Bounds from concavity in the Hubbard model on the dimerized zigzag ladder at n = 1

Spin-½ electrons move on an infinite one-dimensional lattice with sites A and B in each cell. Each cell's bonds, with the far end's cell offset in brackets, are of three types:
  α (strong): A–B, with t = 1
  β (weak): B–A(1), with t = 0.7
  γ (second neighbours): A–A(1), B–B(1), with t = −0.5
Each site has four bonds.

  H = −Σ_bonds t T_ij + Σ_sites U d_i,

with T_ij = Σ_σ (c†_iσ c_jσ + h.c.), n_i = n_i↑ + n_i↓ and d_i = n_i↑ n_i↓. Here U = 3. There is n = 1 electron per site, and e is the ground-state energy per site. Let x = −0.5 be the hopping on the γ bonds. What do energy bounds at other values of x prove about w = ⟨∂H/∂x⟩ per site, in any ground state at x = −0.5?

Bounds on e and w are rounded outwards (lower ones down, upper ones up). Gaps come from the printed numbers.

Here w = −⟨T_ij on γ bonds⟩, averaged over equivalent terms. The ground state at x = −0.5 is a trial state at any other x, so e(x) ≤ e(−0.5) + (x + 0.5)w. A lower bound at a larger x therefore limits w from below, and one at a smaller x from above.

Lower bounds come from Anderson's argument. In a symmetry-averaged state equivalent terms have equal means, so one cell of H − μ Σ n_i has the same mean as any cluster operator h with the same total coefficient for each type of term. That mean is at least the lowest level of h over all particle numbers. All sites are equivalent. The coefficients are optimized on the sites A0 B0 A1 B1, and then on A0 B0 A1 B1 A2 B2 A3 B3, there with T_ij and S_i·S_j allowed on further pairs (S_i the spin at i), in 9 s a point. Sites are named by position, so B1 is site B of cell 1. Upper bounds are from matrix-product states of bond dimension up to 56. The gap between the two is given relative to the energy that the upper bound gains over uncorrelated sites, filled at random so as to minimize just the on-site terms. These have energy 0.

At x = −0.5, with sites numbered from 1 as listed, the coefficients on four sites, at μ = 0.91, round to
  h = −(T_12 + T_34)/2 − 0.7 T_23 + (T_13 + T_24)/2 + 1.08(d_1 + d_4)/2 + 4.92(d_2 + d_3)/2 − 0.25(n_1 + n_4)/2 − 1.57(n_2 + n_3)/2.
With 0, 1, 2, … electrons the lowest levels are about 0.00, −1.49, −2.59, −3.149, −3.154, −3.01, −2.65, −0.44, 2.36. The proved minimum gives e ≥ [−3.1539 + 0.91 × 2]/2 ≥ −0.6670. A separate certificate, not shown, has less rounded coefficients, and its own minimum over all particle numbers gives −0.6669.

At x = −1, the coefficients on four sites, at μ = 0, round to
  h = −(T_12 + T_34)/2 − 0.7 T_23 + 2(T_13 + T_24)/2 + 1.3(d_1 + d_4)/2 + 4.7(d_2 + d_3)/2 + 0.58(n_1 + n_4)/2 − 0.58(n_2 + n_3)/2.
The levels are about 0.00, −1.16, −2.31, −2.85, −2.986, −1.95, −0.72, 2.40, 6.00. The proved minimum gives e ≥ −2.9864/2 = −1.4932.

The table's other lower bounds, including all those on 8 sites, come from separate certificates that are not shown. Unless stated otherwise, what follows uses the better lower bound in each row.
x | lower bound, 4 sites | lower bound, 8 sites | upper bound | gap
−2 | −3.3786 | −2.2051 | – | –
−1.5 | −2.4188 | −1.5571 | – | –
−1 | −1.4932 | −0.9818 | −0.8764 | 12%
−0.75 | −1.0593 | −0.7503 | – | –
−0.5 | −0.6669 | −0.6029 | −0.5967 | 1.0%
−0.375 | −0.6561 | −0.5940 | – | –
−0.25 | −0.6520 | −0.5901 | −0.5854 | 0.80%
−0.125 | −0.6503 | −0.5882 | – | –
0 | −0.6498 | −0.5876 | – | –

The chords from x = −0.5 are:
  to −2: w ≤ (−0.5967 + 2.2051)/1.5 ≤ 1.073
  to −1.5: w ≤ (−0.5967 + 1.5571) ≤ 0.961
  to −1: w ≤ (−0.5967 + 0.9818)/0.5 ≤ 0.771
  to −0.75: w ≤ (−0.5967 + 0.7503)/0.25 ≤ 0.615
  to −0.375: w ≥ (−0.5940 + 0.5967)/0.125 ≥ 0.021
  to −0.25: w ≥ (−0.5901 + 0.5967)/0.25 ≥ 0.026
  to −0.125: w ≥ (−0.5882 + 0.5967)/0.375 ≥ 0.022
  to 0: w ≥ (−0.5876 + 0.5967)/0.5 ≥ 0.018
So 0.026 ≤ w ≤ 0.615, from x = −0.25 and −0.75. The trial state has 0.083 (uncertified). With four sites the range is −0.107 to 1.793. The short chord to −0.375 is not the best, and over so small a step the gap 0.0062 amounts to 0.050 in w.

At x = −1 the best chords go to −0.5 and −2: w ≥ (−0.6029 + 0.8764)/0.5 ≥ 0.547 and w ≤ (−0.8764 + 2.2051) ≤ 1.329, against 0.914 in the trial state.
At x = −0.25 the best chords go to 0 and −0.375: w ≥ (−0.5876 + 0.5854)/0.25 ≥ −0.009 and w ≤ (−0.5854 + 0.5940)/0.125 ≤ 0.069, against 0.023 in the trial state.
Thus w falls by at least 0.478 from x = −1 to −0.25. Concavity also fills in the table: e(−0.4375) is at least the average of −0.6029 and −0.5940, so at least −0.5985, and at most −0.5967 + 0.0625 × (0.615) ≤ −0.5582.